The low levels of LiH₂⁴⁺ as a bent triatomic

Nuclei 1–3, of charges 1, 3, 1, are fixed in the xy plane with R₁₂ = 1.2, R₂₃ = 1.8 and an angle of 45° at 2, which the x axis bisects. An electron in ℝ³, at distances r₁, r₂, r₃ from them, has H = −½Δ − 1/r₁ − 3/r₂ − 1/r₃ in atomic units. Which levels lie below −1.805, and in what order?

Bounds are rounded outwards (lower ones down, upper ones up). Gaps come from the printed bounds, as does the estimate's percentage error, which is rounded down.

The point group is Cs, and no two sites are equivalent. Its 2 symmetry sectors are named here by a function that belongs to each, about the centroid, (s) being the invariant one. The second level of (s) is called 2(s). One s orbital on each of the 3 sites spans 3×(s), and the 9 p orbitals span 6×(s) and 3×(z).

Charge 3 alone has shells at −9/2, −9/8 and −1/2, and the others add −1.39 at its site. First-order perturbation theory within each shell is uncertified, and its states needn't resemble the true ones. Matched to each sector's levels by rank, it puts 1(s) near −5.886, 2(s) near −2.700, 3(s) near −2.194, 1(z) near −2.140 and 4(s) near −1.901.

By Birman–Schwinger, the levels below −(1.9)²/2 are as many as the eigenvalues above 1.9 of Σ ZᵢPᵢₙ/n, where Zᵢ is site i's charge and Pᵢₙ projects on its shell n of Sturmians (hydrogen orbitals with exponent 1.9) in the inner product of −½Δ + 1.805. Past shell N, replacing 1/n by 0 can only lower that count, and by 1/(N+1) only raise it. The larger count is finite once 5/(N+1) < 1.9, from N = 2 on. Interval arithmetic gives these numbers of levels in each sector, and of states in all:
N | (s) | (z) | states | time
2 | 2–6 | 0–1 | 2–7 | 7 ms
3 | 3–5 | 1 | 4–6 | 8 ms
4 | 4 | 1 | 5 | 10 ms
So exactly 5 states, not counting spin, lie below −1.805.

Moving the exponent from 1.9 until a count changes encloses each level E.
level | N=4 (60 ms) | N=8 (0.2 s) | N=12 (2.8 s) | functions | last gap/(−E)
1(s) | [−6.14, −5.56] | [−5.97, −5.84] | [−5.934, −5.889] | 1092 | 0.8%
2(s) | [−3.21, −3.01] | [−3.149, −3.115] | [−3.140, −3.127] | 1092 | 0.4%
3(s) | [−2.454, −2.355] | [−2.4302, −2.4209] | [−2.4282, −2.4253] | 1092 | 0.1%
4(s) | [−2.06, −1.84] | [−1.984, −1.946] | [−1.974, −1.959] | 1092 | 0.8%
1(z) | [−2.280, −2.198] | [−2.2619, −2.2547] | [−2.2605, −2.2587] | 858 | 0.08%
Of 4 pairs of levels in different sectors, these columns order 4, 4 and 4. N = 12 proves 1(s) < 2(s) < 3(s) < 1(z) < 4(s).

The first excitation, to 2(s), costs between 2.74 and 2.81. Among the pairs of levels in different sectors that the first-order estimate orders, these bounds confirm 4 and reverse none. The estimate −2.700 for 2(s) is at least 13% too high.

With all lengths times 2, N = 12 gives 1(s) in [−5.26, −5.11], 2(s) in [−2.253, −2.237], 3(s) in [−1.8439, −1.8354], 1(z) in [−1.7911, −1.7816] and 4(s) in [−1.664, −1.630]. So these levels have the same order at both sizes.